The spinless Salpeter equation for a particle of mass 2 in a power-law potential

In the continuum in three dimensions (ħ = c = 1), H = √(p² + 4) + V(r), with V = r^(5/3). Bound the lowest level E for ℓ = 0, 1 and 3. Gaps are relative to the kinetic energy, without the rest mass.

Bounds are rounded outwards (lower ones down, upper ones up). Gaps and other percentages come from the printed numbers.

Two local substitutes for the root give lower bounds. One is Herbst's inequality, which in the sector ℓ is |p| ≥ C/r with C = 2Γ(ℓ/2 + 1)²/Γ(ℓ/2 + ½)². It's applied after √(p² + 4) ≥ s|p| + 2√(1 − s²) for any s in [0, 1]. The other uses that the square root is operator monotone: for any φ(r), 4 + p² ≥ M = 4 + φ′ + (2ℓ + 2)φ/r − φ², so H ≥ V + √M if M ≥ 0. From above, the root lies below each tangent (4 + p² + μ²)/(2μ), which gives a Schrödinger operator, and Ritz's method can take it exactly in momentum space. All bounds are proved in interval arithmetic. Brackets show the gap to the best bound on the other side.

For ℓ = 0, where the kinetic energy is about 0.675 (uncertified):
- With C = 2/π and s = 0.51, V + 0.51C/r ≥ 0.9593, with its minimum at r ≈ 0.54, and the mass adds about 1.7203, so E ≥ 2.679 (100%).
- φ = 9.3r/(4 + r²) gives M = 4 + 27.9/(4 + r²) − 105.09r²/(4 + r²)² and E ≥ 3.312 (6.4%), tightest at r ≈ 0 and 0.87.
- φ = 8.6r/(4 + r²) + 0.37r/√(4 + r²) gives M = 4 + 1.11/√(4 + r²) + 25.8/(4 + r²) − 0.1369r²/(4 + r²) − 6.734r²/(4 + r²)^(3/2) − 91.16r²/(4 + r²)² and E ≥ 3.316 (5.9%), tightest at r ≈ 0 and 0.90.
- The best φ solves a Klein–Gordon problem: a validated node count shows 4 + p² ≥ max(3.341 − V, 0)², so E ≥ 3.341 (2.1%).
- The nonrelativistic tangent μ = 2 adds 2 to the level of p²/4 + V, at most 1.4977, so E ≤ 3.498 (23%).
- The tangent μ = 2.68 adds about 2.0863 to the level of p²/5.36 + V, at most 1.3111, so E ≤ 3.398 (8.4%).
- The radial function e^(−2r) has ⟨V⟩ ≈ 0.72978 and ⟨p²⟩ = 4, so Jensen's inequality would put its kinetic term below 2.8285. Its momentum density, ∝ p²/(p² + 4)⁴, gives about 2.71624, so E ≤ 3.447 (16%).
- Polynomials of 4, 6 and 8 terms times e^(−4r) give E ≤ 3.35666, 3.35553 and 3.35551 (1 s).
So 3.341 ≤ E ≤ 3.35551, a gap of 2.1%. The last Ritz step gained 0.14% of that.

For ℓ = 1, where the kinetic energy is about 1.07 (uncertified):
- With C = π/2 and s = 0.68, V + 0.68C/r ≥ 2.019, with its minimum at r ≈ 0.85, and the mass adds about 1.466, so E ≥ 3.48 (59%).
- φ = 10.5r/(4 + r²) gives M = 4 + 52.5/(4 + r²) − 131.25r²/(4 + r²)² and E ≥ 4.039 (6.9%), tightest at r ≈ 1.1.
- φ = 9r/(4 + r²) + 7r/(25 + r²) gives M = 4 + 45/(4 + r²) + 35/(25 + r²) − 99r²/(4 + r²)² − 126r²/((25 + r²)(4 + r²)) − 63r²/(25 + r²)² and E ≥ 4.053 (5.6%), tightest at r ≈ 0.98.
- The best φ gives E ≥ 4.099 (1.3%).
- The nonrelativistic tangent μ = 2 adds 2 to the level of p²/4 + V, at most 2.4041, so E ≤ 4.405 (29%).
- The tangent μ = 3.1 adds about 2.1952 to the level of p²/6.2 + V, at most 1.9699, so E ≤ 4.166 (6.3%).
- The radial function r e^(−2.6r) has ⟨V⟩ ≈ 1.03858 and ⟨p²⟩ = 6.76, so Jensen's inequality would put its kinetic term below 3.2803. Its momentum density, ∝ p⁴/(p² + 6.76)⁶, gives about 3.15845, so E ≤ 4.198 (9.3%).
- Polynomials of 4, 6 and 8 terms times r e^(−5r) give E ≤ 4.11368, 4.11321 and 4.11319 (1 s).
So 4.099 ≤ E ≤ 4.11319, a gap of 1.3%. The last Ritz step gained 0.14% of that.

For ℓ = 3, where the kinetic energy is about 1.81 (uncertified):
- With C = 9π/8 and s = 0.83, V + 0.83C/r ≥ 3.796, with its minimum at r ≈ 1.2, and the mass adds about 1.116, so E ≥ 4.91 (30%).
- φ = 13r/(4 + r²) gives M = 4 + 117/(4 + r²) − 195r²/(4 + r²)² and E ≥ 5.33 (6.7%), tightest at r ≈ 1.4.
- φ = 16r/(4 + r²) − 1.2r/(1 + r²) gives M = 4 − 10.8/(1 + r²) + 144/(4 + r²) + 0.96r²/(1 + r²)² + 38.4r²/((1 + r²)(4 + r²)) − 288r²/(4 + r²)² and E ≥ 5.368 (4.6%), tightest at r ≈ 1.5.
- The best φ gives E ≥ 5.439 (0.65%).
- The nonrelativistic tangent μ = 2 adds 2 to the level of p²/4 + V, at most 4.1283, so E ≤ 6.129 (38%).
- The tangent μ = 3.8 adds about 2.4263 to the level of p²/7.6 + V, at most 3.0837, so E ≤ 5.510 (3.9%).
- The radial function r³ e^(−3.4r) has ⟨V⟩ ≈ 1.6928 and ⟨p²⟩ = 11.56, so Jensen's inequality would put its kinetic term below 3.9447. Its momentum density, ∝ p⁸/(p² + 11.56)¹⁰, gives about 3.8288, so E ≤ 5.522 (4.6%).
- Polynomials of 4, 6 and 8 terms times r³ e^(−6r) give E ≤ 5.45100, 5.45075 and 5.45074 (1.2 s).
So 5.439 ≤ E ≤ 5.45074, a gap of 0.65%. The last Ritz step gained under 0.1% of that.

The step from ℓ = 0 to ℓ = 1 is therefore between 0.743 and 0.773.